Moment hierarchy for the transverse-field Ising ferromagnet on the anisotropic kagome lattice, J = (−1, −0.6), h = 2

Spins 1/2 with Pauli matrices X, Y, Z sit on the infinite anisotropic kagome lattice. Its 2D cell has three sites (A, B1, B2), and B1(0,1) is B1 shifted by (0,1) cells. Each cell's six bonds form two symmetry classes:
class 1, J₁ = −1: A–B1, A–B1(0,1), A–B2, A–B2(−1,1) (making a connected net)
class 2, J₂ = −0.6: B1–B2, B1–B2(−1,0) (making chains)
H = Σ J ZᵢZⱼ − h Σ Xᵢ counts each bond once, with h = 2. Bound the ground-state energy per site, e.

Bounds and proved ranges are rounded outwards (lower ends down, upper ends up). Gaps and percentages come from the printed numbers.

Let z₁, z₂ be the means of ⟨ZZ⟩ over each class and x(A), x(B) those of ⟨X⟩ over each letter's sites. Then e = −(4/3)z₁ − 0.4 z₂ − (2/3)x(A) − (4/3)x(B). Squares give a first bound. Products are symmetrized, so that anticommuting strings cancel, and a string outside H is bounded by ±1.
Call A site 0 and B1, B2, B1(0,1), B2(−1,1) sites 1 to 4, with T₁ = Z₀Z₁+Z₀Z₂+Z₀Z₃+Z₀Z₄ and T₂ = X₀. For V = −1.37 + 0.25 T₁ + T₂,
  0 ≤ V² = 1.8769 − 0.685 T₁ − 2.74 T₂ + 0.0625 T₁² + 0.5 T₁T₂ + T₂².
On average T₁ = 4z₁, T₂ = x(A), T₁² ≤ 12 + 4z₂, T₁T₂ = 0 and T₂² = 1, so −2.74 z₁ + 0.25 z₂ − 2.74 x(A) ≥ −3.6269.
Call B1 site 0 and A, A(0,−1), B2, B2(−1,0) sites 1 to 4, with T₁ = Z₀Z₁+Z₀Z₂, T₂ = Z₀Z₃+Z₀Z₄ and T₃ = X₀. For V = −1.34 + 0.29 T₁ + 0.17 T₂ + T₃,
  0 ≤ V² = 1.7956 − 0.7772 T₁ − 0.4556 T₂ − 2.68 T₃ + 0.0841 T₁² + 0.0986 T₁T₂ + 0.58 T₁T₃ + 0.0289 T₂² + 0.34 T₂T₃ + T₃².
On average T₁ = 2z₁, T₂ = 2z₂, T₃ = x(B), T₁² ≤ 4, T₁T₂ ≤ 2 + 2z₁, T₁T₃ = 0, T₂² ≤ 4, T₂T₃ = 0 and T₃² = 1, so −1.3572 z₁ − 0.9112 z₂ − 2.68 x(B) ≥ −3.4448.
Multiplying by 0.2402 and 0.4975 and adding gives e ≥ −2.58497 + R, with the remainder R = 0.00003 z₁ − 0.00673 z₂ − 0.00852 x(A) − 0.00004 x(B) (rounded away from zero). Since z₁ ≥ −1, z₂ ≤ 1, x(A) ≤ 1 and x(B) ≤ 1, R ≥ −0.01532. So e ≥ −2.6003.

Any state bounds e from above. These repeat a unit along the given cell vectors, perhaps with commuting or disjoint gates on top, so that interval arithmetic can evaluate them on the infinite lattice.
optimized unit | repeated by | e ≤
three unentangled spins | (1,0) (0,1) | −2.3138
three spins with 6 commuting gates exp(−iθSᶻSᶻ), one a bond, in local axes | (1,0) (0,1) | −2.3314
one 12-site cluster | (2,0) (0,2) | −2.3280
one 15-site cluster joined by three 4-site gates | (2,−3) (1,1) | −2.3340

The matrix ⟨P†Q⟩ over any list of operators is positive semidefinite in every state. A ground state averaged over symmetries keeps its energy, so entries can be equated under translations and 4 point operations, and many vanish or coincide by spin symmetries and time reversal. Optimizing over the remaining entries, or moments, is a semidefinite program, whose dual certificate is verified in interval arithmetic. Lists are centred on A and B1, with 1 included, and reach is the sum of an operator's sites' distances from the centre, in bonds. For example, with A, B1, B2, B1(0,1) as sites 0 to 3, the matrix's real part includes
P \ Q | Z₀ | Z₁ | Z₂ | Z₃ | iY₀
Z₀ | 1 | z₁ | z₁ | z₁ | x(A)
Z₁ | z₁ | 1 | z₂ | ⟨Z₁Z₃⟩ | 0
Z₂ | z₁ | z₂ | 1 | ⟨Z₂Z₃⟩ | 0
Z₃ | z₁ | ⟨Z₁Z₃⟩ | ⟨Z₂Z₃⟩ | 1 | 0
iY₀ | x(A) | 0 | 0 | 0 | 1

rung | operators added (how many at each centre) | moments | e ≥ | relative gap to −2.3340 | uncertified z₁, z₂, x(A), x(B) | seconds
1 | X, Y, Z to reach 1 (15+15); H's own bond strings to reach 1 (4+4) | 31 | −2.4390 | 4.5% | 0.64, 0.59, 0.65, 0.69 | <0.1
2 | X, Y, Z to reach 2 (39+39); H's own bond strings to reach 3 (14+14) | 157 | −2.3871 | 2.3% | 0.64, 0.59, 0.62, 0.66 | <0.1
3 | other Pauli strings on bonds to reach 2 (48+48) | 428 | −2.3596 | 1.1% | 0.62, 0.58, 0.62, 0.67 | 0.2
4 | products of spins two steps apart to reach 2 (108+108) | 1115 | −2.3508 | 0.72% | 0.61, 0.57, 0.62, 0.67 | 1
5 | three-spin products to reach 2 (162+162) | 1293 | −2.3480 | 0.60% | 0.61, 0.57, 0.61, 0.67 | 3
6 | X, Y, Z to reach 4 (135+135); H's own bond strings to reach 4 (18+18); other Pauli strings on bonds to reach 3 (112+112) | 6332 | −2.3395 | 0.24% | 0.63, 0.58, 0.60, 0.65 | 56
Three-spin products live on connected triples.

Starting from rung 5's −2.3480, each group of operators is either dropped or extended by one shell, and the extensions' gains were used to choose rung 6:
operators | e ≥ if dropped | next reach (how many) | moments | e ≥ if extended
X, Y, Z | −2.3483 | 3 (81+81) | 2870 | −2.3424
H's own bond strings | −2.3490 | 4 (18+18) | 1484 | −2.3480
other Pauli strings on bonds | −2.3486 | 3 (112+112) | 2790 | −2.3458
products of spins two steps apart | −2.3512 | 3 (180+180) | 3083 | −2.3455
three-spin products | −2.3508 | not run | – | –
Dropping products of spins two steps apart costs most, 0.0032 or 23% of that rung's gap. Of the extensions that were run, that of X, Y, Z gains most, 0.0056 or 40% of that rung's gap. Adding other Pauli strings on bonds gained 0.0275 at first, but only 0.0006 of that is lost by dropping them now.

Rung 6 raises the −2.6003 worked out above to −2.3395, with a separate certificate that isn't printed. So −2.3395 ≤ e ≤ −2.3340, which is 0.0202 to 0.0257 below the unentangled state's −2.3138. Quantum Monte Carlo on 972 sites at temperature 1/10 gives an uncertified −2.3347 ± 0.0004. Minimizing and maximizing a mean under rung 5 and e ≤ −2.3340 bounds it too.
symmetry-averaged mean | rung 6, uncertified | best trial state | proved range
z₁ | 0.627 | 0.638 | 0.483 to 0.725
z₂ | 0.584 | 0.595 | 0.418 to 0.699
x(A) | 0.595 | 0.582 | not run
x(B) | 0.655 | 0.643 | 0.559 to 0.777
ZZ on A–B1(1,0) (2 steps) | 0.587 | not run | 0.401 to 0.710
ZZ on A–A(0,1) (2 steps) | 0.624 | not run | 0.410 to 0.774
ZZ on A–A(1,0) (3 steps) | 0.617 | not run | 0.376 to 0.784
ZZ on A–B1(−1,0) (3 steps) | 0.581 | not run | not run
ZZ on A–A(1,1) (4 steps) | 0.614 | not run | not run

At other values of h, rung 5 and a state with commuting gates, its repeating unit and angles chosen afresh for each row, give these bounds, beside the rung's uncertified means:
h | e ≥ | e ≤ | relative gap | z₁ | z₂ | x(A) | x(B) | ZZ on A–B1(1,0)
0.5 | −1.7699 | −1.7698 | 0.0057% | 0.98 | 0.98 | 0.13 | 0.16 | 0.98
1 | −1.8806 | −1.8799 | 0.037% | 0.92 | 0.90 | 0.26 | 0.32 | 0.92
1.5 | −2.0700 | −2.0658 | 0.20% | 0.80 | 0.77 | 0.42 | 0.48 | 0.79
2.5 | −2.7213 | −2.6855 | 1.3% | 0.38 | 0.33 | 0.81 | 0.84 | 0.29
3 | −3.1627 | −3.1413 | 0.68% | 0.24 | 0.19 | 0.91 | 0.93 | 0.12
4 | −4.1116 | −4.1052 | 0.16% | 0.15 | 0.11 | 0.96 | 0.97 | 0.04